Where are the electrons of Pt⁷⁺?

The platinum ion Pt⁷⁺ has 71 electrons and a fixed nucleus, with H = Σᵢ(−½∇ᵢ² − 78/rᵢ) + W (continuum, nonrelativistic, atomic units), where W sums 1/rᵢⱼ over 2485 pairs. Let n count the electrons within R of the nucleus. Bound ⟨n⟩ in an exact ground state, of energy E, for R = 0.026, 0.09, 0.25, 0.81 and 1.7 bohr.

Bounds are rounded outwards (lower ones down, upper ones up). The gap and percentages come from the printed numbers.

The Hartree–Fock determinant [Xe] 4f¹⁴ 5d³ ⁴F gives E ≤ −17319. So for any number t, a lower bound L on H + tn gives, in the ground state, t⟨n⟩ ≥ L − E ≥ L + 17319. Smearing the 71 electrons to Gaussians of width s lowers their repulsion, and their difference from a screening charge (charges q shaped like exp(−r²/a²)) has a positive Coulomb energy. Dropping that square gives Onsager's inequality W ≥ Σᵢu(rᵢ) − D, with u(r) = maxₛ[Σq erf(r/√(a² + s²))/r − 1/(√(2π)s)] and D = ΣΣqq′/√(π(a² + a′²)). That leaves independent electrons, whose lowest levels we add up. At t = 0, (q, a) = (3.7, 0.027), (14.6, 0.1), (31.5, 0.31), (20.8, 0.77) gives D ≤ 6602.74 (the unrounded sum of self-energies near 202, 850, 1277, 224 and cross terms near 588, 423, 113, 1593, 441, 891). At a few radii, with one term for each Gaussian and the smeared electron's self-energy last, adding the terms as rounded:

r | best s | u(r) | screened charge 78 − ru
0.01 | 0.014 | 132 + 163 + 115 + 30 − 28 = 412 | 73.9
0.03 | 0.018 | 100 + 158 + 114 + 30 − 22 = 380 | 66.6
0.1 | 0.038 | 36.9 + 118.8 + 110.0 + 30.3 − 10.5 = 285.5 | 49.5
0.3 | 0.091 | 12.3 + 48.6 + 85.1 + 28.8 − 4.4 = 170.4 | 26.9
1 | 0.32 | 3.70 + 14.60 + 31.45 + 18.93 − 1.25 = 67.43 | 10.6
3 | 1.2 | 1.23 + 4.86 + 10.49 + 6.91 − 0.33 = 23.16 | 8.5

Lower bounds on the filled levels of −½∇² − 78/r + u are 1s² −2645.05, 2s² −448.13, 2p⁶ −432.38, 3s² −109.25, 3p⁶ −101.50, 3d¹⁰ −86.66, 4s² −27.08, 4p⁶ −23.68, 4d¹⁰ −17.30, 4f¹⁴ −8.70, 5s² −7.64, 5p⁶ −6.47, 5d³ −4.50, so E ≥ −11033.38 − 6602.74 ≥ −17637. That gap, 318 or 1.8% of the upper bound's size, gets divided by t, so t can't be small, while a large t distorts the atom.

The term tn is a barrier of radius R for t > 0, which bounds the count from below, and a well for t < 0, which bounds it from above. The screening is refitted each time. The table has the best t tried from a round series, and, if that gives information, a smaller and a larger one.

R | t | L | count
0.026 | 700 | −16302 | ≥ 1.4
0.026 | 1500 | −14970 | ≥ 1.5
0.026 | 3000 | −13185 | ≥ 1.3
0.026 | −500 | −18692 | ≤ 2.8
0.026 | −1000 | −19846 | ≤ 2.6
0.026 | −2000 | −22553 | ≤ 2.7
0.09 | 150 | −16212 | ≥ 7.3
0.09 | 300 | −14966 | ≥ 7.8
0.09 | 700 | −12796 | ≥ 6.4
0.09 | −100 | −18689 | ≤ 13.7
0.09 | −200 | −19840 | ≤ 12.7
0.09 | −500 | −24007 | ≤ 13.4
0.25 | 50 | −16286 | ≥ 20.6
0.25 | 100 | −15094 | ≥ 22.2
0.25 | 200 | −13463 | ≥ 19.2
0.25 | −30 | −18521 | ≤ 40.1
0.25 | −70 | −19830 | ≤ 35.9
0.25 | −150 | −22939 | ≤ 37.5
0.81 | 15 | −16781 | ≥ 35.8
0.81 | 30 | −16058 | ≥ 42.0
0.81 | 70 | −14645 | ≥ 38.2
0.81 | −700 | −67027 | ≤ 71.1 (no information)
1.7 | 15 | −16680 | ≥ 42.6
1.7 | 30 | −15893 | ≥ 47.5
1.7 | 70 | −14274 | ≥ 43.5
1.7 | −700 | −67331 | ≤ 71.5 (no information)

For the barrier of height 100 and radius 0.25, (q, a) = (2.9, 0.024), (10, 0.082), (33.7, 0.34), (23.8, 0.81) gives D ≤ 5487.86 and, per electron, the lower bounds 1s² −2592.18, 2s² −388.18, 2p⁶ −374.19, 3s² −70.75, 3p⁶ −60.77, 3d¹⁰ −40.65, 4s² −21.89, 4p⁶ −18.48, 4d¹⁰ −12.19, 4f¹⁴ −10.64, 5s² −6.97, 5p⁶ −5.86, 5d³ −4.04, so H + tn ≥ −9605.22 − 5487.86 ≥ −15094. Hence ⟨n⟩ ≥ (−15094 + 17319)/100 ≥ 22.2. Keeping the screening of t = 0 would give only 20.2.

For the well of depth 70 and radius 0.25, (q, a) = (4, 0.028), (16.3, 0.11), (32.3, 0.26), (17.8, 0.77) gives D ≤ 7589.95 and, per electron, the lower bounds 1s² −2684.26, 2s² −489.15, 2p⁶ −472.87, 3s² −145.38, 3p⁶ −139.08, 3d¹⁰ −126.83, 4s² −26.44, 4p⁶ −22.94, 4d¹⁰ −16.99, 4f¹⁴ −16.67, 5s² −7.65, 5p⁶ −6.51, 5d³ −4.70, so H + tn ≥ −12239.84 − 7589.95 ≥ −19830. Hence ⟨n⟩ ≤ (−19830 + 17319)/(−70) ≤ 35.9. Keeping the screening of t = 0 would give only 37.6.

Taking the best rows, and that the count lies between 0 and 71:

R | subshells with ⟨r⟩ < R | determinant's count | certified count | enclosed charge 78 − ⟨n⟩
0.026 | 1s | 2.0 | 1.5 to 2.6 | 75.4 to 76.5
0.09 | 1s 2s 2p | 10.0 | 7.8 to 12.7 | 65.3 to 70.2
0.25 | 1s 2s 2p 3s 3p 3d | 28.0 | 22.2 to 35.9 | 42.1 to 55.8
0.81 | 1s 2s 2p 3s 3p 3d 4s 4p 4d 4f | 60.0 | 42.0 to 71.0 | 7.0 to 36.0
1.7 | 1s 2s 2p 3s 3p 3d 4s 4p 4d 4f 5s 5p 5d | 70.1 | 47.5 to 71.0 | 7.0 to 30.5

The intervals span 55%, 49%, 49%, 48% and 34% of the determinant's counts. On average at most 23.5 electrons lie beyond 1.7 bohr.